Tsirelson's bound for a Bell operator with 4 + 4 observables

Hermitian operators Aᵢ on one system and Bⱼ on another all square to 1. Let E₀ be the least mean of H over all such operators and all states. Does the bound for numbers ±1 still hold?
  (a) H = A₁(B₁ + B₂) + A₂(B₁ − B₂ + B₃) + A₃(B₂ + B₃ + B₄) + A₄(B₂ + B₃ − B₄)
  (b) H = A₁(2B₁ + B₂) + A₂(2B₁ − B₂ + B₃) + A₃(2B₂ − B₃ − 2B₄) + A₄(B₂ + B₃ + B₄)
  (c) H = A₁(B₁ + 3B₂) + A₂(2B₁ − 3B₂ + 2B₃) + A₃(3B₂ + 2B₃ + 2B₄) + A₄(B₂ − B₃ − 2B₄)
  (d) H = A₁(B₁ + 2B₂) + A₂(2B₁ + B₂ + 2B₃) + A₃(B₂ − 2B₃ + 2B₄) + A₄(B₂ − 2B₃ + B₄)

Bounds are rounded outwards (lower ones down, upper ones up). Percentages come from the rounded numbers as printed.

(a) Write H = Σ AᵢCᵢ. With numbers ±1, the best A's give −Σ|Cᵢ|, and B₁ = 1 loses nothing. The signs of the B's give Σ|Cᵢ| = 7 for ++++, 7 for +++−, 5 for ++−+, 5 for ++−−, 5 for +−++, 5 for +−+−, 5 for +−−+, 5 for +−−−. So classically H ≥ −7.

For operators, with braces for anticommutators,
  C₁² = 2 + {B₁, B₂}
  C₂² = 3 − {B₁, B₂} + {B₁, B₃} − {B₂, B₃}
  C₃² = 3 + {B₂, B₃} + {B₂, B₄} + {B₃, B₄}
  C₄² = 3 + {B₂, B₃} − {B₂, B₄} − {B₃, B₄}
Weights are chosen roughly in proportion to 1/√⟨Cᵢ²⟩ at a numerical minimum of ⟨H⟩. The anticommutators cancel or fit into squares: W = 3C₁² + 4C₂² + 3C₃² + 3C₄² = 36 − {B₁, B₂} + 4{B₁, B₃} + 2{B₂, B₃} = 46 − [(B₁ + B₂ − 2B₃)² + 2(B₁ − B₃)²] ≤ 46. As ⟨AᵢCᵢ⟩² ≤ ⟨Cᵢ²⟩, Cauchy–Schwarz gives ⟨H⟩² ≤ (1/3 + 1/4 + 1/3 + 1/3)·46 = 115/2, and E₀ ≥ −√230/2 ≥ −7.5829.

In a singlet, spin components along unit vectors a and b have the mean product −a·b, so an Aᵢ along Cᵢ gives minus its length. With Pauli matrices Z and X, take B₁ = Z, B₂ = (4/5)Z + (3/5)X, B₃ = Z, B₄ = (5/13)Z − (12/13)X. Then
  C₁ = (9/5)Z + (3/5)X, of length 3√10/5
  C₂ = (6/5)Z − (3/5)X, of length 3√5/5
  C₃ = (142/65)Z − (21/65)X, of length √20605/65
  C₄ = (92/65)Z + (99/65)X, of length √18265/65
and ⟨H⟩ ≤ −7.5265, which breaks the classical bound.

Hence −7.5829 ≤ E₀ ≤ −7.5265, a gap of 11% of the trial state's violation of the classical bound (7.5265 − 7 = 0.5265).

(b) The signs of the B's give Σ|Cᵢ| = 9 for ++++, 9 for +++−, 5 for ++−+, 9 for ++−−, 11 for +−++, 7 for +−+−, 7 for +−−+, 7 for +−−−. So classically H ≥ −11.

For operators,
  C₁² = 5 + 2{B₁, B₂}
  C₂² = 6 − 2{B₁, B₂} + 2{B₁, B₃} − {B₂, B₃}
  C₃² = 9 − 2{B₂, B₃} − 4{B₂, B₄} + 2{B₃, B₄}
  C₄² = 3 + {B₂, B₃} + {B₂, B₄} + {B₃, B₄}
Then W = 4C₁² + 3C₂² + 2C₃² + 6C₄² = 74 + 2{B₁, B₂} + 6{B₁, B₃} − {B₂, B₃} − 2{B₂, B₄} + 10{B₃, B₄} = 109 − [(1/5)(5B₁ − 2B₂ − 6B₃)² + (1/30)(6B₂ − 7B₃ + 10B₄)² + (1/78)(−23B₃ + 26B₄)² + (5/13)B₃²] ≤ 109. So ⟨H⟩² ≤ (1/4 + 1/3 + 1/2 + 1/6)·109 = 545/4, and E₀ ≥ −√545/2 ≥ −11.6727.

Take B₁ = Z, B₂ = X, B₃ = (4/5)Z − (3/5)X, B₄ = (3/5)Z − (4/5)X. Then
  C₁ = 2Z + X, of length √5
  C₂ = (14/5)Z − (8/5)X, of length 2√65/5
  C₃ = −2Z + (21/5)X, of length √541/5
  C₄ = (7/5)Z − (2/5)X, of length √53/5
and ⟨H⟩ ≤ −11.5688, which breaks the classical bound.

Hence −11.6727 ≤ E₀ ≤ −11.5688, a gap of 18% of the trial state's violation of the classical bound (11.5688 − 11 = 0.5688).

(c) The signs of the B's give Σ|Cᵢ| = 14 for ++++, 10 for +++−, 10 for ++−+, 12 for ++−−, 14 for +−++, 12 for +−+−, 10 for +−−+, 14 for +−−−. So classically H ≥ −14.

For operators,
  C₁² = 10 + 3{B₁, B₂}
  C₂² = 17 − 6{B₁, B₂} + 4{B₁, B₃} − 6{B₂, B₃}
  C₃² = 17 + 6{B₂, B₃} + 6{B₂, B₄} + 4{B₃, B₄}
  C₄² = 6 − {B₂, B₃} − 2{B₂, B₄} + 2{B₃, B₄}
Then W = 2C₁² + C₂² + C₃² + 2C₄² = 66 + 4{B₁, B₃} − 2{B₂, B₃} + 2{B₂, B₄} + 8{B₃, B₄} = 91 − [4(B₁ − B₃)² + (B₂ + 2B₃ − 2B₄)² + 4(B₃ − B₄)²] ≤ 91. So ⟨H⟩² ≤ (1/2 + 1 + 1 + 1/2)·91 = 273, and E₀ ≥ −√273 ≥ −16.5228.

Take B₁ = Z, B₂ = −(5/13)Z − (12/13)X, B₃ = (12/13)Z − (5/13)X, B₄ = (4/5)Z − (3/5)X. Then
  C₁ = −(2/13)Z − (36/13)X, of length 10√13/13
  C₂ = 5Z + 2X, of length √29
  C₃ = (149/65)Z − (308/65)X, of length √117065/65
  C₄ = −(189/65)Z + (43/65)X, of length 17√130/65
and ⟨H⟩ ≤ −16.4044, which breaks the classical bound.

Hence −16.5228 ≤ E₀ ≤ −16.4044, a gap of 4.9% of the trial state's violation of the classical bound (16.4044 − 14 = 2.4044).

(d) The signs of the B's give Σ|Cᵢ| = 9 for ++++, 13 for +++−, 13 for ++−+, 7 for ++−−, 7 for +−++, 13 for +−+−, 7 for +−−+, 3 for +−−−. So classically H ≥ −13.

For operators,
  C₁² = 5 + 2{B₁, B₂}
  C₂² = 9 + 2{B₁, B₂} + 4{B₁, B₃} + 2{B₂, B₃}
  C₃² = 9 − 2{B₂, B₃} + 2{B₂, B₄} − 4{B₃, B₄}
  C₄² = 6 − 2{B₂, B₃} + {B₂, B₄} − 2{B₃, B₄}
Then W = 5C₁² + 4C₂² + 3C₃² + 4C₄² = 112 + 18{B₁, B₂} + 16{B₁, B₃} − 6{B₂, B₃} + 10{B₂, B₄} − 20{B₃, B₄} = 207 − [(−2B₂ + 4B₃ + 5B₄)² + (1/4)(−9B₁ + 8B₂ + 7B₃)² + (1/12)(3B₁ − B₃)² + (2/3)B₃²] ≤ 207. So ⟨H⟩² ≤ (1/5 + 1/4 + 1/3 + 1/4)·207 = 2139/10, and E₀ ≥ −14.6254.

Take B₁ = Z, B₂ = (3/5)Z + (4/5)X, B₃ = (3/5)Z − (4/5)X, B₄ = X. Then
  C₁ = (11/5)Z + (8/5)X, of length √185/5
  C₂ = (19/5)Z − (4/5)X, of length √377/5
  C₃ = −(3/5)Z + (22/5)X, of length √493/5
  C₄ = −(3/5)Z + (17/5)X, of length √298/5
and ⟨H⟩ ≤ −14.4968, which breaks the classical bound.

Hence −14.6254 ≤ E₀ ≤ −14.4968, a gap of 8.6% of the trial state's violation of the classical bound (14.4968 − 13 = 1.4968).